Six spin-½ electrons on Haldane's sphere at 2l = 5 with V₁ repulsion, total spin 2

N = 6 spin-½ electrons share the 6 orbitals of one Landau level on a sphere, a finite shell with l = 5/2. That is the value 2l = N − 1 of the ferromagnetic ν = 1 state. With n_m the number of pairs of angular momentum 2l − m (spin triplets for odd m, singlets otherwise), and Haldane's pseudopotentials V_m as coefficients,
H = n₁.
Bound the lowest energy E with total spin S = 2.

After allowing for any numerical error, bounds are rounded outwards (lower ones down, upper ones up), and the certificate's constant down. Gaps come from the printed numbers.

The 6 numbers n_m ≥ 0 sum to 15, of which S(S + 1)/2 + 3N(N − 2)/8 = 12 are triplets. Spread evenly over the pair states they give 7.200, the mean energy of all 35 states with S = S_z = 2. The best S = 2 vector in 6 occupation states (8 ms) gives E ≤ 6.751. Gaps to the upper bound are given as shares of the 0.449 gained below that mean.

Minimizing ⟨H⟩ over mean n_m, under conditions that every state obeys, bounds E from below. The rank-k density multipole has the square G_k = 6 + 2 Σ R_k(m) n_m ≥ 0, where the 6j symbol in R_k(m) = 6(−1)^m{5/2 5/2 5−m; 5/2 5/2 k} makes it a polynomial in x = (5 − m)(6 − m)/17.5 − 1: R₁ = x, R₂ = (105 x² + 6 x − 35)/64. The spin density gives G′_k = 18 + 2 (Σ_triplet − 3 Σ_singlet) R_k n_m ≥ 0.
With G₁ alone, the minimum 3.428 has n₀ = 3, n₁ = 24/7 and n₃ = 60/7, where R₁ ≈ 0.714, 0.143, −0.657 and G₁ = 0.
With G₁, …, G₄ alone, the minimum 3.894 has n₀ = 3, n₁ ≈ 3.894, n₃ ≈ 7.02 and n₅ = 25/23, where R₄ ≈ 0.024, −0.167, −0.500, 1.000 and G₁ = G₄ = 0.
With G₁, …, G₅ alone, the minimum 4.724 has n₀ ≈ 2.56, n₁ ≈ 4.7246, n₃ ≈ 6.32, n₄ ≈ 0.444 and n₅ = 79/83, where R₅ ≈ 0.002, −0.024, −0.357, 0.714, −1.000 and G₁ = G₄ = G₅ = 0.
Each row gives the bound, and the multipole that its minimum violates most (relative to its constant term), both from unrounded n_m.
conditions | E ≥ | gap | worst multipole | time
G_k, k ≤ 1 | 3.428 | 740% | G₄ = −3.6 | <1 ms
G_k, k ≤ 2 | 3.428 | 740% | G₄ = −3.6 | <1 ms
G_k, k ≤ 3 | 3.428 | 740% | G₄ = −3.6 | <1 ms
G_k, k ≤ 4 | 3.894 | 636% | G′₁ = −5.1 | <1 ms
G_k, k ≤ 5 | 4.724 | 451% | all ≥ 0 | <1 ms
all G_k, G′_k | 4.724 | 451% | all ≥ 0 | 1 ms

A rounded certificate for the full linear program subtracts
0.2388 G₁ + 0.3163 G₄ + 0.6106 G₅ + 1.4251 (triplets − 12)
from H, leaving the constant 10.10700 and pair energies ≥ −0.35890. So E ≥ −15·0.35890 + 10.10700 ≥ 4.723. The best trial state's excess of 2.028 over that sits, by unrounded values, in G₄ (47%), G₅ (39%), G₁ (8%) and n₂ (6%). The unrounded certificate, which isn't printed, proves the stronger 4.724.

For cubic O, O†O + OO† has no three-body part, so it constrains the n_m too. Its positivity for O = a†a†a† (T1: 10 blocks up to 2×2, 20 ms) gives 5.569 (gap 263%). Adding O = a†a†a (T2: 15 blocks up to 6×6, 60 ms) gives 5.834 (gap 204%). In all, 5.834 ≤ E ≤ 6.751, with the lower bound from the run with T2, whose own certificate isn't printed.

The mean n_m at each optimum, and the structure factor from all the unrounded n_m (uncertified):
m | x | spread evenly | linear program | + T1, T2 | best trial
0 | 0.71 | 1.57 | 2.56 | 1.46 | 1.18
1 | 0.14 | 7.20 | 4.72 | 5.83 | 6.75
2 | −0.31 | 1.00 | 0 | 1.25 | 1.65
3 | −0.66 | 4.00 | 6.32 | 5.66 | 4.25
4 | −0.89 | 0.43 | 0.44 | 0.29 | 0.17
5 | −1.00 | 0.80 | 0.95 | 0.50 | 1.00
G_k/6 for k = 1, …, 5, linear program: 0, 1.14, 0.90, 0, 0.
+ T1, T2: 0.00, 0.45, 0.92, 0.09, 0.23.
Best trial: 0.11, 0.30, 0.47, 0.50, 0.21.

The same conditions, spin by spin:
S | E ≥ | E ≤
0 | 2.669 | 2.744
1 | 3.724 | 4.102
2 | 5.834 | 6.751
3 | 9.000 | 9.001
So the ground state has S = 0. A Zeeman term −B S_z forces S = 3 when B > 3.167, and can't when 0 ≤ B < 2.449.